Spectral gap of a quantum graph with 13 vertices and 21 wires

The wires are AB, AD, AK, BD, BE, DH, FG, FL, GH, GI, GJ, HK, JK, JL, KL of length 1; BC, CE, CI, DF, EM, IL of length 3. The Hamiltonian is −d²/dx², with ψ continuous and outgoing slopes that add up to zero at each vertex, so λ₁ = 0. Bound the gap λ₂. Does an extra wire raise it or lower it?

Bounds are rounded outwards (lower ones down, upper ones up). Percentages and ratios come from the printed bounds.

Cutting EM disconnects the graph, so rearrangement compares it only with an interval of the same length 33 (Nicaise): λ₂ ≥ π²/1089 ≥ 0.00906.

From above, take ψ linear on each wire, with A = −1, B = 2, C = 3, D = −1, E = 6, F = −4, G = −4, H = −3, I = −3, J = −4, K = −3, L = −4, M = 12.

wire | ℓ | ∫ψ′² | ∫ψ | ∫ψ²
AB | 1 | 9 | 1/2 | 1
AD | 1 | 0 | −1 | 1
AK | 1 | 4 | −2 | 13/3
BC | 3 | 1/3 | 15/2 | 19
BD | 1 | 9 | 1/2 | 1
BE | 1 | 16 | 4 | 52/3
CE | 3 | 3 | 27/2 | 63
CI | 3 | 12 | 0 | 9
DF | 3 | 3 | −15/2 | 21
DH | 1 | 4 | −2 | 13/3
EM | 3 | 12 | 27 | 252
FG | 1 | 0 | −4 | 16
FL | 1 | 0 | −4 | 16
GH | 1 | 1 | −7/2 | 37/3
GI | 1 | 1 | −7/2 | 37/3
GJ | 1 | 0 | −4 | 16
HK | 1 | 0 | −3 | 9
IL | 3 | 1/3 | −21/2 | 37
JK | 1 | 1 | −7/2 | 37/3
JL | 1 | 0 | −4 | 16
KL | 1 | 1 | −7/2 | 37/3
all | 33 | 230/3 | −3 | 1657/3

With its mean removed, λ₂ ≤ (230/3)/(1657/3 − (−3)²/33) = 1265/9109 ≤ 0.1389.

On all such functions, ∫ψ′² − 0.135∫ψ² has the diagonal (2.865, 3.063, 0.595, 3.063, 1.352, 2.108, 3.82, 2.865, 1.352, 2.865, 3.82, 3.063, 0.1983) and the off-diagonals −1.0225 for ℓ = 1 and −0.4008 for ℓ = 3. Of its pivots 2.87, 2.70, 0.535, 1.91, 0.108, 1.80, 3.24, −0.155, 48.1, 2.64, 4.04, 2.36, 0.0073, one is negative, so these functions' gap exceeds 0.135. The rest of a general ψ vanishes at the vertices, adds its energy without a cross term, and costs at least π²/9. By Cauchy–Schwarz, 1/λ₂ ≤ 1/0.135 + 9/π², so λ₂ ≥ 0.1202. Dividing the wires into equal elements, the same two arguments give:

length | nodes | lower | upper | width/upper | time
1 | 25 | 0.1267 | 0.1284 | 1.3% | 3 ms
1/2 | 58 | 0.12692 | 0.12734 | 0.33% | 6 ms
1/4 | 124 | 0.12698 | 0.12709 | 0.087% | 10 ms
1/8 | 256 | 0.126993 | 0.127020 | 0.021% | 70 ms

On a wire of length ℓ, a solution of energy k² is fixed by its end values, which allows an exact count. The number of levels below k² is Σ⌊kℓ/π⌋ plus the number of negative Gaussian pivots of the vertex matrix with diagonal Σ cot kℓ and off-diagonals −1/sin kℓ.

Here every kℓ is below π, so only the pivots count.

k | pivots, A to M | count
0.35636 | 8.06, 7.59, 1.47, 5.37, 0.211, 4.74, 9.01, −3.63, 28.4, 7.35, 10.7, 6.26, 7.2×10⁻⁵ | 1
0.35637 | 8.06, 7.59, 1.47, 5.37, 0.211, 4.74, 9.01, −3.65, 28.4, 7.35, 10.7, 6.26, −1.3×10⁻⁵ | 2

The count alone gives 0.1269924 ≤ λ₂ ≤ 0.1269996, and its lower bound is 14 times the first one. The elements' best lower bound is sharper, so in all 0.126993 ≤ λ₂ ≤ 0.1269996.

An extra wire adds both a connection and some length. The same count is repeated for four of the 78 pairs of vertices, starting where the trial ψ differs most.

added | ℓ | trial ψ at its vertices | new λ₂ ≥ | new λ₂ ≤ | change of midpoint
FM | 1 | −4, 12 | 0.20626 | 0.20627 | +62%
FM | 3 | −4, 12 | 0.18774 | 0.18775 | +48%
FM | 8 | −4, 12 | 0.087245 | 0.087246 | −31%
CL | 1 | 3, −4 | 0.14970 | 0.14971 | +18%
CL | 3 | 3, −4 | 0.14034 | 0.14035 | +11%
CL | 8 | 3, −4 | 0.12634 | 0.12635 | −0.51%
CE | 1 | 3, 6 | 0.12607 | 0.12608 | −0.73%
CE | 3 | 3, 6 | 0.11581 | 0.11582 | −8.8%
CE | 8 | 3, 6 | 0.086195 | 0.086196 | −32%
JK | 1 | −4, −3 | 0.12517 | 0.12518 | −1.4%
JK | 3 | −4, −3 | 0.11981 | 0.11982 | −5.7%
JK | 8 | −4, −3 | 0.096575 | 0.096576 | −24%

Among these, the largest rise is 62%, for FM of length 1, and the largest fall is 32%, for CE of length 8.